Relaxation rate of a birth–death process with pairwise autocatalysis

A count n = 0, 1, 2, … rises by one at rate b(n) = 2 + 2n + 0.5n(n − 1) (inflow + division + pairwise autocatalysis) and falls by one at rate d(n) = 0.1n(n − 1)(n − 2) + 3n/(n + 5) (three-body loss + Michaelis–Menten removal). Bound the generator's gap Δ, with no cut-off on n.

Bounds are rounded outwards (lower ones down, upper ones up), and the constant B in Hardy's inequality is rounded up. Percentages come from the printed bounds.

For any observable f, the differences f(n+1) − f(n) decay under a tridiagonal matrix whose row n is −d(n), a(n) = b(n) + d(n+1), −b(n+1). Constants drop out, so its lowest level is Δ. A positive trial vector with successive ratios v(n) gives Chen's Barta-type bound Δ ≥ inf κ(n), κ = a(n) − d(n)/v(n−1) − b(n+1)v(n).
With v = 1, κ = (3n⁴ + 20n³ − 73n² − 610n − 450)/[10(n + 5)(n + 6)], and runs −1.5, −37/14, −3.13, −2.99, −67/30, −19/22, …. Its least value is at n = 2, and gives no bound.

From π(n+1)/π(n) = b(n)/d(n+1), the equilibrium π runs 0.00016, 0.00065, 0.0031, 0.012, 0.036, 0.078, 0.126, 0.160, 0.167, 0.147, 0.111, 0.074, 0.043, 0.023, 0.011, 0.0049, …, with median 8. Hardy's inequality gives Δ ≥ 1/(4B), where B is the largest product of a tail's probability and the resistance Σ1/(πb) between it and the median. From the unrounded π, the largest on each side are 0.0001634 × 3499 for n ≤ 0 and 0.2701 × 0.2518 for n ≥ 10. So Δ ≥ 1/(4 × 0.572) ≥ 0.437.

To force κ ≥ x, take p(n) = b(n+1)v(n) from the pivots p(n) = a(n) − x − b(n)d(n)/p(n−1):
n | b | d | a | p at x = 1.55, rounded down | at 1.56, up
0 | 2 | 0 | 2.5 | 0.95 | 0.94
1 | 4 | 0.5 | 34/7 | 1.2 | 1.17
2 | 7 | 6/7 | 8.725 | 2.17 | 2.04
3 | 11 | 1.725 | 221/15 | 4.43 | 3.88
4 | 16 | 56/15 | 23.5 | 8.46 | 6.55
5 | 22 | 7.5 | 392/11 | 14.5 | 8.89
6 | 29 | 150/11 | 51.75 | 22.9 | 5.71
7 | 37 | 22.75 | 4709/65 | 34.1 | −76.5
8 | 46 | 2304/65 | 6883/70 | 48.9 | –
9 | 56 | 3663/70 | 130 | 68.5 | –
10 | 67 | 74 | 168.0625 | – | –
As p(9) ≥ b(10), continue with v = 1. Then κ(10 + j) − 1.55 ≥ (6j⁴ + 280j³ + 4623j² + 30899j + 64860)/[20(j + 15)(j + 16)] ≥ 0, so Δ ≥ 1.55. The pivot −76.5 shows that a finite block has a level at or below 1.56, so Δ ≤ 1.56.

The same two tests, with x optimized:
pivots kept | tail v | Δ ≥ | Δ ≤ | width over the best upper bound | seconds
2 | 1 | none | 1.84 | – | 0.2
5 | 1 | none | 1.574 | – | 0.1
7 | 1 | none | 1.5604 | – | 0.2
9 | 1 | 1.542 | 1.5567 | 0.95% | 0.2
11 | 1 | 1.55398 | 1.55542 | 0.093% | 0.2
14 | 1 | 1.55486 | 1.55495 | 0.0058% | 0.1
16 | 1 | 1.55489 | 1.55491 | 0.0013% | 0.2

So 1.55489 ≤ Δ ≤ 1.55491, a width of 0.0013% of the upper bound. Hardy reaches 28% of that bound. The test function n has ⟨b⟩/Var n ≈ 50.12/5.776, about 5.58 times that bound (uncertified).